Three proposed lower bounds for 7 spin-polarized electrons in a 3D trap

In the 3D continuum and in oscillator units, 7 spin-polarized electrons have H = Σ (pᵢ² + rᵢ²)/2 + Σ 0.3/rᵢⱼ, with 21 pairs. E is the lowest energy.
Test these claims.
(a) Use 1/r ≥ 3/(2·2.6) − r²/(2·2.6³) and Σ rᵢⱼ² ≤ 7Σ rᵢ², then fill the softened oscillator: E ≥ (39/2)·√(1 − 2.1/2.6³) + 9.45/2.6.
(b) Use 1/r ≥ 3/(2·2.6) − r²/(2·2.6³). Each electron's 6 partners reduce its spring constant by 1.8/2.6³, and the terms rᵢ·rⱼ average to zero, so E ≥ (39/2)·√(1 − 1.8/2.6³) + 9.45/2.6.
(c) Add a neutralizing ball of radius 2.6. The field's energy is positive, so Σ 1/rᵢⱼ ≥ 0.9·7²/2.6 − Σ rᵢⱼ²/(2·2.6³), and E ≥ 3/2 + 18·√(1 − 2.1/2.6³) + 13.23/2.6.

Final and intermediate bounds are rounded outwards (lower ones down, upper ones up) unless marked otherwise, with their coefficients rounded in the safe direction. Gaps come from the printed bounds.

1. A determinant. Fill the unit oscillator's orbitals, labelled by Cartesian quanta: (0,0,0) (1,0,0) (0,1,0) (0,0,1) (1,1,0) (1,0,1) (0,1,1) for all spins parallel. The pair distribution follows from the form factors ⟨a|e^(ik·r)|b⟩, quoted without e^(−x/2), where x = k²/2. Each mode contributes the Laguerre polynomial Lₙ(y) on the diagonal, and the squared modulus (m!/n!)y^(n−m)[Lₘ^(n−m)(y)]² between m < n quanta, with y half the square of that component of k.
Averaged over directions, the square of the diagonal form factors' sum is 49 − 42x + 11.8x² − 1.2x³ + x⁴/21.
Exchange removes the sum of all squared moduli, 7 + 2.2x² − 2x³/35 + x⁴/21.
Halving the rest, Σ⟨e^(ik·rᵢⱼ)⟩ = (21 − 21x + 4.8x² − 4x³/7)e^(−x). By Fourier transformation, xʲe^(−x) adds to ⟨rˢ⟩ the Gaussian's value times (−s/2)(1 − s/2)…(j − 1 − s/2).
In Σ⟨1/rᵢⱼ⟩ the powers of x count as 1, 1/2, 3/4, 15/8 times √(2/π), which gives (21 − 21/2 + 3.6 − 15/14)·√(2/π) ≤ 10.396.
No particle can lose a quantum, so the centre of mass is in its ground state, and the relative motion has the oscillator energy 9 + 9 = 18, half of it kinetic.

2. The upper bound. Stretching only the relative coordinates by t gives ⟨H⟩ ≤ 3/2 + 9/t² + 9t² + 3.1188/t. At t = 1.04, E ≤ 22.555.

3. A bound that holds. 1/r is convex in r², so 1/r ≥ 3/(2d) − r²/(2d³) for any d > 0, which leaves a solvable oscillator. The sum of rᵢⱼ² is the particle number times the sum of squared distances from the centre of mass, so only the relative modes soften, to a frequency Ω. Here Ω² = 1 − 2.1/d³ and the constant is 9.45/d. Filling shells, the relative modes give at least 18Ω. At and near the optimized d:
d = 2.3: Ω = √(1 − 2.1/2.3³) ≥ 0.9096 and E ≥ 3/2 + 18·0.9096 + 9.45/2.3 ≥ 21.981
d = 2.5: Ω = √(1 − 2.1/2.5³) ≥ 0.9303 and E ≥ 3/2 + 18·0.9303 + 9.45/2.5 ≥ 22.025
d = 3.2: Ω = √(1 − 2.1/3.2³) ≥ 0.9674 and E ≥ 3/2 + 18·0.9674 + 9.45/3.2 ≥ 21.866

4. The claims.
(a) comes to 21.932 (rounded down), and is sound. It softens the centre of mass too, which step 3 avoids.
(b) comes to about 22.109, which the bounds here don't decide. The argument fails. Σ rᵢ·rⱼ over pairs can be as low as −Σ rᵢ²/2, which replaces 6 by 7 for the relative modes.
(c) comes to 23.478 (rounded down), and is false: the trial state lies at least 0.923 below it. The field's energy includes each electron's own, which has to be made finite by smearing and then subtracted. With balls, that takes off at least 0.9·7^(4/3)/2.6.

Result: 22.025 ≤ E ≤ 22.555. Relative to the trial energy's rise above the free level, 22.555 − 39/2 = 3.055, the gaps are 17.3% (tangent) and 20.4% (claim (a)).